11 repelling beads joined by 14 springs

Classical beads a to k move in a plane. Each of the springs ab, ak, bc, bg, cd, cj, de, dk, ef, ei, fg, fj, gh, hi has the energy r²/2, and each of the 55 pairs of beads adds 1/r, r being their distance. Springs can cross. Enclose the lowest energy E₀.

Bounds are rounded outwards (lower ones down, upper ones up), the best c down, and energies in other dimensions up. Unless stated otherwise, gaps come from the printed bounds.

For any w > 0, 1/r ≥ m(w) − wr²/2 with m = (3/2)w^(1/3), and equality at w = 1/r³. Giving each pair a weight w leaves Σ m(w) plus a quadratic form in the positions, with the matrix Ω = L − L(w), where L is the springs' graph Laplacian and L(w) that of the weights. So Ω ⪰ 0 proves E₀ ≥ Σ m(w).

Equal weights. The degrees are 2, 3, 3, 3, 3, 3, 3, 2, 2, 2, 2, and det(λ − L) = λ(λ − 1)(λ² − 5λ + 5)(λ² − 7λ + 11)²(λ³ − 8λ² + 16λ − 7). Its lowest nonzero root, 0.6086, must cover the eigenvalue 11w of L(w), so w = 0.05532 (rounded down) and E₀ ≥ 31.43.

Paths. There are 14, 23, 16, 2 pairs at graph distances D = 1, 2, 3, 4. Try w = c/D³. By Cauchy–Schwarz a pair's r² is at most D times the sum of r² along a shortest path, so it loads each spring there by c/D², shared equally among such paths. The loads, divided by c, are
bg de: 1 + 4/4 + 6/9 + 1/16 = 2.7292
bc cd ef fg: 1 + 4/4 + 3/9 = 2.3333
ab dk ei gh: 1 + 3/4 + 4/9 + 1/16 = 2.2569
cj fj: 1 + 3/4 + 2/9 = 1.9722
ak hi: 1 + 2/4 + 2/9 + 1/16 = 1.7847
Loads up to 1 keep Ω ⪰ 0, so c ≈ 0.3664. The unrounded c gives m ≈ 1.0734, 0.5367, 0.3578, 0.2683 and E₀ ≥ 33.63. Testing Ω directly allows c = 0.4997, for 37.29.

Free weights. E is convex in the Gram matrix of the beads, so its minimum in 10 dimensions is easy to find, and its unrounded distances give the best w, here rounded down.
pairs | D | r | w | m | r in 2D
ab dk ei gh | 1 | 1.386 | 0.375 | 1.0817 | 1.50
ak hi | 1 | 1.225 | 0.544 | 1.2245 | 1.36
bc cd ef fg | 1 | 1.361 | 0.396 | 1.1015 | 1.21
bg de | 1 | 1.577 | 0.254 | 0.9500 | 1.85
cj fj | 1 | 1.275 | 0.482 | 1.1761 | 0.98
ac ck fh fi | 2 | 2.050 | 0.116 | 0.7315 | 1.51
ad bk eh gi | 2 | 2.075 | 0.111 | 0.7209 | 2.35
ag bh di ek | 2 | 2.825 | 0.0443 | 0.5308 | 3.29
bd eg | 2 | 1.947 | 0.135 | 0.7695 | 2.42
bf ce cg df | 2 | 2.153 | 0.1 | 0.6962 | 2.25
bj dj ej gj | 2 | 2.248 | 0.088 | 0.6672 | 1.52
cf | 2 | 1.764 | 0.182 | 0.8501 | 1.96
ae bi dh gk | 3 | 3.219 | 0.0299 | 0.4656 | 3.76
af ch ci fk | 3 | 3.314 | 0.0274 | 0.4522 | 3.37
ah ik | 3 | 3.843 | 0.0176 | 0.3902 | 4.65
aj hj ij jk | 3 | 3.273 | 0.0285 | 0.4582 | 2.42
be dg | 3 | 2.505 | 0.0635 | 0.5984 | 3.04
ai hk | 4 | 4.033 | 0.0152 | 0.3716 | 4.85
Ω has the diagonal 0.691, 1.403, 1.057, 1.403, 1.403, 1.057, 1.403, 0.691, 0.691, 0.57, 0.691, and exact elimination finds only the positive pivots 0.691, 0.838, 0.741, 1.01, 0.903, 0.605, 0.474, 0.01, 0.002, 0.001. So E₀ ≥ 39.43. Weights of 14 digits (<0.01 s) give 39.46, and with the best of 150 descents in 2D,
39.46 ≤ E₀ ≤ 40.93.

Relative to the upper bound, the gap is 23% with equal weights, 18% with paths, 8.9% with the best c and 3.6% with free weights. The relaxed optimum spans 3 dimensions (numerically), with Σx² = 18.8, 7.22, 5.29 along its principal axes. The trial has Σx² = 27.0, 7.69. Of the gap, from unrounded values, 1.3% is the quadratic form Ω, and the tangents lose 98.7%, led by the rows of bj (25.3%), ac (17.3%) and cj (10.5%). The best energies found in 1D (53.95) and in 3D (39.47) obey the same bound.